Sums of squares for a spin-½ chain with XYY, YYX, XZX, XZ and ZX terms

Each site n ∈ ℤ has a spin ½, with Pauli matrices Xₙ, Yₙ, Zₙ, and

H = Σₙ [XₙYₙ₊₁Yₙ₊₂ + YₙYₙ₊₁Xₙ₊₂ − XₙZₙ₊₁Xₙ₊₂ − XₙZₙ₊₁ − ZₙXₙ₊₁].

Bound the ground-state energy per site, e, by writing H as a constant plus squares.

Bounds are rounded outwards (lower ones down, upper ones up), but values after ≈ are rounded to the nearest. Gaps come from the printed numbers.

Term by term, e ≥ −5. Anticommuting terms do better, with a term shared among its translates where that helps: (0.5X₁Y₂Y₃ − X₁Z₂ + 0.5X₂Y₃Y₄)² = 1.5, (−X₁Z₂X₃ − Z₃X₄)² = 2 and ((1/3)Y₁Y₂X₃ + (1/3)Y₂Y₃X₄ + (1/3)Y₃Y₄X₅)² = 1/3, so e ≥ −√1.5 − √2 − √(1/3) ≥ −3.217.

A square A†A has a nonnegative mean, and a Pauli string's lies in [−1, 1]. Write ≃ for equality once summed over translates.
A = 3 − 2Z₁X₂ + 2Y₁Y₂X₃ has A†A = 17 − 12Z₁X₂ − 8X₁Z₂X₃ + 12Y₁Y₂X₃.
B = 3 − X₂Z₃ − X₃Z₄ + 2X₁Y₂Y₃ has B†B = 15 − 6X₂Z₃ − 6X₃Z₄ + 12X₁Y₂Y₃ − 4X₁Z₂X₃ ≃ 15 − 12X₁Z₂ + 12X₁Y₂Y₃ − 4X₁Z₂X₃.
The summand of H is then ≃ (1/12) A†A + (1/12) B†B − 8/3, so e ≥ −8/3 ≈ −2.6667.

A better choice:
C = 5 − 3Z₂X₃ − 3Z₃X₄ + 2Y₁Y₂X₃ + 2Y₂Y₃X₄ + 2Y₃Y₄X₅ has C†C = 55 − 30Z₂X₃ − 30Z₃X₄ + 20Y₁Y₂X₃ − 12X₂Z₃X₄ + 20Y₂Y₃X₄ − 12X₃Z₄X₅ + 20Y₃Y₄X₅ ≃ 55 − 60Z₁X₂ − 24X₁Z₂X₃ + 60Y₁Y₂X₃.
D = 1 − Z₁X₂ − X₁Z₂X₃ + Y₁Y₂X₃ has D†D = 4 − 4Z₁X₂ − 4X₁Z₂X₃ + 4Y₁Y₂X₃.
E = 5 − 3X₂Z₃ − 3X₃Z₄ + 2X₁Y₂Y₃ + 2X₂Y₃Y₄ + 2X₃Y₄Y₅ has E†E = 55 − 30X₂Z₃ − 30X₃Z₄ + 20X₁Y₂Y₃ − 12X₁Z₂X₃ + 20X₂Y₃Y₄ − 12X₂Z₃X₄ + 20X₃Y₄Y₅ ≃ 55 − 60X₁Z₂ + 60X₁Y₂Y₃ − 24X₁Z₂X₃.
The summand of H is then ≃ (1/90) C†C + (1/12) D†D + (1/60) E†E − 67/36, so e ≥ −67/36 ≈ −1.8611.

Matrix-product states of bond dimension χ give e ≤ −1.616 (χ = 2) and −1.617 (χ = 4 to 32). From its unrounded means, the best has ⟨C†C⟩ = 8.4, ⟨D†D⟩ = 0.13 and ⟨E†E⟩ = 8.4. With their weights these contribute 0.093 + 0.011 + 0.140 = 0.244, which up to rounding is its excess over −67/36. The best product state found has −1.500, which puts the correlation energy at about 0.117. Gaps to −1.617 below are fractions of that.

A semidefinite program finds the best squares built from all strings, of limited length, in a window of sites, with leftover terms of H bounded by their size:

most factors | most sites spanned | window | strings | e ≥ | gap | time
1 | 1 | 4 | 13 | −5 | 29× | 0.02 s
1 | 1 | 12 | 37 | −5 | 29× | 0.03 s
2 | 2 | 4 | 40 | −2.053 | 373% | 0.04 s
2 | 2 | 10 | 112 | −1.971 | 303% | 0.5 s
2 | 3 | 6 | 100 | −1.740 | 105% | 0.3 s
3 | 3 | 4 | 112 | −1.757 | 120% | 0.2 s
3 | 3 | 6 | 208 | −1.647 | 26% | 3 s
2 | 3 | 10 | 184 | −1.731 | 97% | 3 s

So −1.647 ≤ e ≤ −1.617. The lower bound comes from the row (3, 3, 6), by a separate certificate that is not printed. The row (2, 3, 6) falls from −1.740 to −1.820 when the squares may not use XₙXₙ₊₁ anywhere, −1.779 without Yₙ, −1.769 without YₙXₙ₊₁, −1.769 without XₙYₙ₊₁, −1.758 without YₙZₙ₊₁, −1.758 without ZₙYₙ₊₁, −1.756 without XₙZₙ₊₂ and −1.756 without ZₙXₙ₊₂. Other strings, which it uses no more than these, were not tested.

uncertified mean | best row's optimum | trial state
XₙYₙ₊₁Yₙ₊₂ | −0.265 | −0.201
YₙYₙ₊₁Xₙ₊₂ | −0.265 | −0.201
XₙZₙ₊₁Xₙ₊₂ | 0.236 | 0.319
XₙZₙ₊₁ | 0.440 | 0.448
ZₙXₙ₊₁ | 0.440 | 0.448